Effective mass along ∇x from the ground state's density, in a simple cubic lattice with space group Pm3̄m

In the infinite continuum, H = −∇² + (∇²√ρ)/√ρ has ground state √ρ, where

ρ = 1 − 0.04 C₁ − 0.08 C₂
C₁ = cos(x + y) + cos(x − y) + cyclic
C₂ = cos 2x cos y + cos 2x cos z + cyclic

For small k along ∇x the lowest band is φ|k|². Bound φ = m/m*, which is also a mean-field condensate's superfluid fraction at this density. “+ cyclic” adds the two images, under x → y → z → x, of all the terms before it in its sum.

Bounds are rounded outwards (lower ones down, upper ones up). Percentages come from the printed numbers.

For periodic u, the state √ρ exp(iκ(x + u)) has energy κ²J, where J = ⟨ρ|∇(x + u)|²⟩ is a mean over the cell. The best u is exact to order κ², so φ = min J. Subdivision and a term-by-term estimate prove 0.28 ≤ ρ ≤ 1.25, so φ ≥ 0.28. By Cauchy–Schwarz, any conserved current also gives a lower bound. A uniform one gives φ ≥ 1/⟨1/ρ⟩ ≥ 0.98, and straight streamlines (Leggett) the mean of each line's harmonic mean, φ ≥ 0.98. At fixed x, ρ averages to 1, so no u(x) improves on φ ≤ 1.

Any u has a residual r = ∇·ρ∇(x + u), and correcting it would lower J by exactly ⟨r (−∇·ρ∇)⁻¹ r⟩. Replacing ρ there by its extremes puts the minimum between J − R/0.28 and J − R/1.25, where R = ⟨r (−∇²)⁻¹ r⟩. These 28 waves are needed, with −∇²f = tf:

wave | t | mean square
f₁ = sin x cos y + sin x cos z | 2 | 1/2
f₂ = sin 2x cos y + sin 2x cos z | 5 | 1/2
f₃ = sin x cos 2y + sin x cos 2z | 5 | 1/2
f₄ = sin x | 1 | 1/2
f₅ = sin x cos y cos z | 3 | 1/8
f₆ = sin 2x | 4 | 1/2
f₇ = sin 2x cos y cos z | 6 | 1/8
f₈ = sin x cos 2y cos z + sin x cos y cos 2z | 6 | 1/4
f₉ = sin 2x cos 2y + sin 2x cos 2z | 8 | 1/2
f₁₀ = sin 3x | 9 | 1/2
f₁₁ = sin 2x cos 2y cos z + sin 2x cos y cos 2z | 9 | 1/4
f₁₂ = sin x cos 2y cos 2z | 9 | 1/8
f₁₃ = sin 3x cos y + sin 3x cos z | 10 | 1/2
f₁₄ = sin x cos 3y + sin x cos 3z | 10 | 1/2
f₁₅ = sin 3x cos y cos z | 11 | 1/8
f₁₆ = sin x cos 3y cos z + sin x cos y cos 3z | 11 | 1/4
f₁₇ = sin 2x cos 2y cos 2z | 12 | 1/8
f₁₈ = sin 3x cos 2y + sin 3x cos 2z | 13 | 1/2
f₁₉ = sin 2x cos 3y + sin 2x cos 3z | 13 | 1/2
f₂₀ = sin 3x cos 2y cos z + sin 3x cos y cos 2z | 14 | 1/4
f₂₁ = sin 2x cos 3y cos z + sin 2x cos y cos 3z | 14 | 1/4
f₂₂ = sin x cos 3y cos 2z + sin x cos 2y cos 3z | 14 | 1/4
f₂₃ = sin 4x | 16 | 1/2
f₂₄ = sin 4x cos y cos z | 18 | 1/8
f₂₅ = sin 3x cos 3y + sin 3x cos 3z | 18 | 1/2
f₂₆ = sin x cos 4y cos z + sin x cos y cos 4z | 18 | 1/4
f₂₇ = sin 4x cos 2y + sin 4x cos 2z | 20 | 1/2
f₂₈ = sin 2x cos 4y + sin 2x cos 4z | 20 | 1/2

∇x·∇C₁ = −2 f₁ and ∇x·∇C₂ = −2 f₂ − f₃. So u = 0 has r = 0.08 f₁ + 0.16 f₂ + 0.08 f₃ and R = 0.08²×(1/2)/2 + 0.16²×(1/2)/5 + 0.08²×(1/2)/5 ≈ 0.004800, giving 0.9828 ≤ φ ≤ 0.9962. Next vary u in f₁, f₂ and f₃.

−∇·(C₁∇f₁) = f₁ + 2 f₆ + 6 f₇ + 3 f₈ + 2 f₉
−∇·(C₂∇f₁) = (1/4) f₂ + (1/4) f₃ + (1/2) f₄ + (3/2) f₁₀ + (3/2) f₁₁ + 3 f₁₂ + 4 f₁₅ + 2 f₁₆ + (5/4) f₁₈ + (5/4) f₁₉
−∇·(C₁∇f₂) = 4 f₂ + 2 f₃ + 2 f₄ + 6 f₅ + 6 f₁₀ + 6 f₁₁ + 14 f₁₅ + 4 f₁₈
−∇·(C₂∇f₂) = (1/4) f₁ + 3 f₇ + (3/2) f₈ + 2 f₉ + (5/4) f₁₃ + (5/4) f₁₄ + 6 f₁₇ + (7/2) f₂₀ + (7/2) f₂₁ + 4 f₂₃ + 9 f₂₄ + (9/4) f₂₅ + (5/2) f₂₇
−∇·(C₁∇f₃) = 2 f₂ + 6 f₅ + 6 f₁₁ + 7 f₁₆ + 4 f₁₉
−∇·(C₂∇f₃) = (1/4) f₁ + f₆ + (5/4) f₁₃ − (5/4) f₁₄ + 6 f₁₇ + (7/2) f₂₀ + (7/2) f₂₂ + (9/4) f₂₅ + (9/2) f₂₆ + (5/2) f₂₈

With coefficients c₁, c₂ and c₃, J = 1 − 0.08 c₁ − 0.16 c₂ − 0.08 c₃ + 0.98 c₁² − 0.02 c₁c₂ − 0.02 c₁c₃ + 2.42 c₂² − 0.08 c₂c₃ + 2.5 c₃². Near its minimum, u = 0.041 f₁ + 0.034 f₂ + 0.017 f₃ has J ≈ 0.994999 and
r = 0.00066 f₁ − 0.00238 f₂ − 0.00146 f₃ + 0.00436 f₄ + 0.01224 f₅ + 0.00464 f₆ + 0.018 f₇ + 0.009 f₈ + 0.00872 f₉ + 0.01308 f₁₀ + 0.01716 f₁₁ + 0.00984 f₁₂ + 0.0051 f₁₃ + 0.0017 f₁₄ + 0.03216 f₁₅ + 0.01132 f₁₆ + 0.02448 f₁₇ + 0.00954 f₁₈ + 0.00682 f₁₉ + 0.01428 f₂₀ + 0.00952 f₂₁ + 0.00476 f₂₂ + 0.01088 f₂₃ + 0.02448 f₂₄ + 0.00918 f₂₅ + 0.00612 f₂₆ + 0.0068 f₂₇ + 0.0034 f₂₈.
Then R ≈ 9.87×10⁻⁵ (its largest parts being 12% from f₁₅, 9.6% from f₁₀ and 9.6% from f₄), so 0.99464 ≤ φ ≤ 0.99493. The best u has the symmetry of ∇x·∇ρ, and all such waves up to a cutoff give:

symmetrized waves in u | J ≤ | φ ≥ | φ ≤ | width/(1 − φ) | time
6 with t ≤ 5 | 0.99498 | 0.99468 | 0.99492 | 4.7% | 1 ms
14 with t ≤ 10 | 0.99494 | 0.99473 | 0.99490 | 3.3% | 10 ms
32 with t ≤ 19 | 0.994875 | 0.994851 | 0.994870 | 0.37% | 1 ms
72 with t ≤ 35 | 0.9948662 | 0.9948646 | 0.9948659 | 0.025% | 10 ms
160 with t ≤ 62 | 0.99486557 | 0.99486550 | 0.99486556 | 0.0012% | 3 ms

So 1.00516093 ≤ m*/m ≤ 1.00516100. Second order in ρ − 1 gives 1 − 0.004800, which is provably too high, by about 6.5% of 1 − φ.

Changing the modulation gives:

ρ | second order | certified φ
1 − 0.02 C₁ − 0.04 C₂ | 0.99880 | [0.99876, 0.99877]
1 + 0.02 C₁ + 0.04 C₂ | 0.99880 | [0.99881, 0.99882]
1 − 0.08 C₂ | 0.99680 | [0.99677, 0.99678]
1 − 0.04 C₁ | 0.99840 | [0.99836, 0.99837]